Bottom of the lowest band, from local energies, in a body-centred cubic lattice with space group I4₁32

A particle in the infinite continuum has H = −∇² + V, where

V = −0.4 C₁ + 0.3 C₂
C₁ = cos(2x + 2y) + cos(2x − 2y) + cyclic
C₂ = sin 3x cos y − cos 3x sin z + cyclic

Lengths are in units of a/2π and energies of (2πħ/a)²/2m, for a cube of side a. Reciprocal vectors G = (h, j, l) have integer entries with h + j + l even, and |G|² = h² + j² + l². Bound the least energy E₀, which is measured from V's mean. “+ cyclic” adds the two images, under x → y → z → x, of all the terms before it in its sum.

Bounds are rounded outwards (lower ones down, upper ones up). Percentages come from the printed numbers.

Term by term V ≥ −(0.4×6 + 0.3×6) = −4.2, and subdividing the cell proves V ≥ v = −2.49. To improve on E₀ ≥ −2.49, write H = (∇ + ∇S)†·(∇ + ∇S) + ε, with S real and periodic. Here ε = V + ∇²S − |∇S|² is the local energy of exp(−S). The first term is nonnegative and annihilates exp(−S), so min ε ≤ E₀ ≤ max ε (Barta).

Build S from C₁ and C₂. Each symmetrized wave C below has −∇²C = tC, so its coefficient in ∇Cᵢ·∇Cⱼ is that in CᵢCⱼ times (tᵢ + tⱼ − t)/2.

wave | t | size at most
C₁ | 8 | 6
C₂ | 10 | 6
C₃ = sin(x + y) + sin(x − y) + cyclic | 2 | 6
C₄ = sin 3x sin 2y cos z − cos 3x sin y sin 2z + cyclic | 14 | 6
C₅ = cos 3x cos 2y sin z + sin 3x cos y cos 2z + cyclic | 14 | 6
C₆ = cos 4x + cos 4y + cos 4z | 16 | 3
C₇ = cos 4x cos 2y − cos 4x cos 2z + cyclic | 20 | 6
C₈ = cos 3x sin 3y sin 2z + cyclic | 22 | 3
C₉ = cos 4x cos 2y cos 2z + cyclic | 24 | 3
C₁₀ = sin 5x cos y + cos 5x sin z + cyclic | 26 | 6
C₁₁ = sin 4x cos 3y sin z + sin 4x cos y sin 3z + cyclic | 26 | 6
C₁₂ = cos 5x cos 2y sin z − sin 5x cos y cos 2z + cyclic | 30 | 6
C₁₃ = cos(4x + 4y) + cos(4x − 4y) + cyclic | 32 | 6
C₁₄ = sin 5x cos 3y − cos 5x sin 3z + cyclic | 34 | 6
C₁₅ = sin 6x cos y sin z + cyclic | 38 | 3
C₁₆ = cos 6x cos 2y + cos 6x cos 2z + cyclic | 40 | 6

C₁² = 3 + 2 C₁ + 2 C₆ + 4 C₉ + (1/2) C₁₃, so |∇C₁|² = 24 + 8 C₁ − 16 C₉ − 4 C₁₃
C₁C₂ = (1/2) C₃ − (1/2) C₂ + C₅ + (1/2) C₁₀ − C₁₂ + (1/2) C₁₄, so ∇C₁·∇C₂ = 4 C₃ − 2 C₂ + 2 C₅ − 2 C₁₀ + 6 C₁₂ − 4 C₁₄
C₂² = 3/2 − (1/4) C₁ + C₄ + (1/2) C₇ − C₈ + C₁₁ + (1/4) C₁₃ − C₁₅ − (1/4) C₁₆, so |∇C₂|² = 15 − (3/2) C₁ + 3 C₄ + C₈ − 3 C₁₁ − (3/2) C₁₃ + 9 C₁₅ + (5/2) C₁₆

For S = s₁C₁ + s₂C₂, ε has mean −24 s₁² − 15 s₂², and its terms include C₁ times −0.4 − 8 s₁ − 8 s₁² + 1.5 s₂² and C₂ times 0.3 − 10 s₂ + 4 s₁s₂.

The coefficients −0.05 and 0.03 would make ∇²S cancel V. Tuned for a term-by-term estimate, S = −0.052 C₁ + 0.029 C₂ gives
ε = −0.077511 − 0.0043705 C₁ + 0.003968 C₂ + 0.012064 C₃ − 0.002523 C₄ + 0.006032 C₅ − 0.000841 C₈ + 0.043264 C₉ − 0.006032 C₁₀ + 0.002523 C₁₁ + 0.018096 C₁₂ + 0.0120775 C₁₃ − 0.012064 C₁₄ − 0.007569 C₁₅ − 0.0021025 C₁₆.
The waves add up to at most 0.64614 in size, so E₀ ≥ −0.7237.

Tuned for the true minimum, S = −0.053 C₁ + 0.026 C₂ gives
ε = −0.077556 + 0.002542 C₁ + 0.034488 C₂ + 0.011024 C₃ − 0.002028 C₄ + 0.005512 C₅ − 0.000676 C₈ + 0.044944 C₉ − 0.005512 C₁₀ + 0.002028 C₁₁ + 0.016536 C₁₂ + 0.01225 C₁₃ − 0.011024 C₁₄ − 0.006084 C₁₅ − 0.00169 C₁₆.
Subdivision proves −0.2289 ≤ ε ≤ 0.136 everywhere.

Since min ε is concave in S, it can be maximized numerically, and then proved by subdivision. The listed waves join S in order of their terms' sizes in the last ε above. The shortfall is measured from the upper end of −0.07905 ≤ E₀ ≤ −0.07904, which Ritz's method and a Schur complement give in 578 fully symmetric functions (the ground state is positive, so it has that symmetry).

waves in S | rounded coefficients of C₁, C₂ | E₀ ≥ | relative shortfall | time
C₁ and C₂ | −0.054, 0.026 | −0.2289 | 190% | 0.7 s
+ C₉, C₁₂ | −0.051, 0.029 | −0.1462 | 85% | 0.5 s
+ C₃, C₁₃, C₁₄ | −0.052, 0.029 | −0.1038 | 31% | 0.6 s
+ C₄, C₅, C₁₀, C₁₁, C₁₅ | −0.053, 0.029 | −0.0909 | 15% | 0.8 s
+ C₆, C₇, C₈, C₁₆ | −0.052, 0.029 | −0.0861 | 8.9% | 0.8 s

The dual of the first row minimizes the energy over densities subject only to the uncertainty relation ⟨−∇²⟩ ≥ 16 ⟨C₁⟩²/⟨24 + 8 C₁ − 16 C₉ − 4 C₁₃⟩ and those for other mixtures of C₁ and C₂. These means are uncertified:

mean of | relaxed density | ground state
C₁ | 0.89 | 0.35
C₂ | −0.37 | −0.08
−∇² | 0.24 | 0.085

Second-order perturbation theory gives −0.4²×3/8 − 0.3²×(3/2)/10 ≈ −0.07350, which is provably too high, by about 7.0% of |E₀|.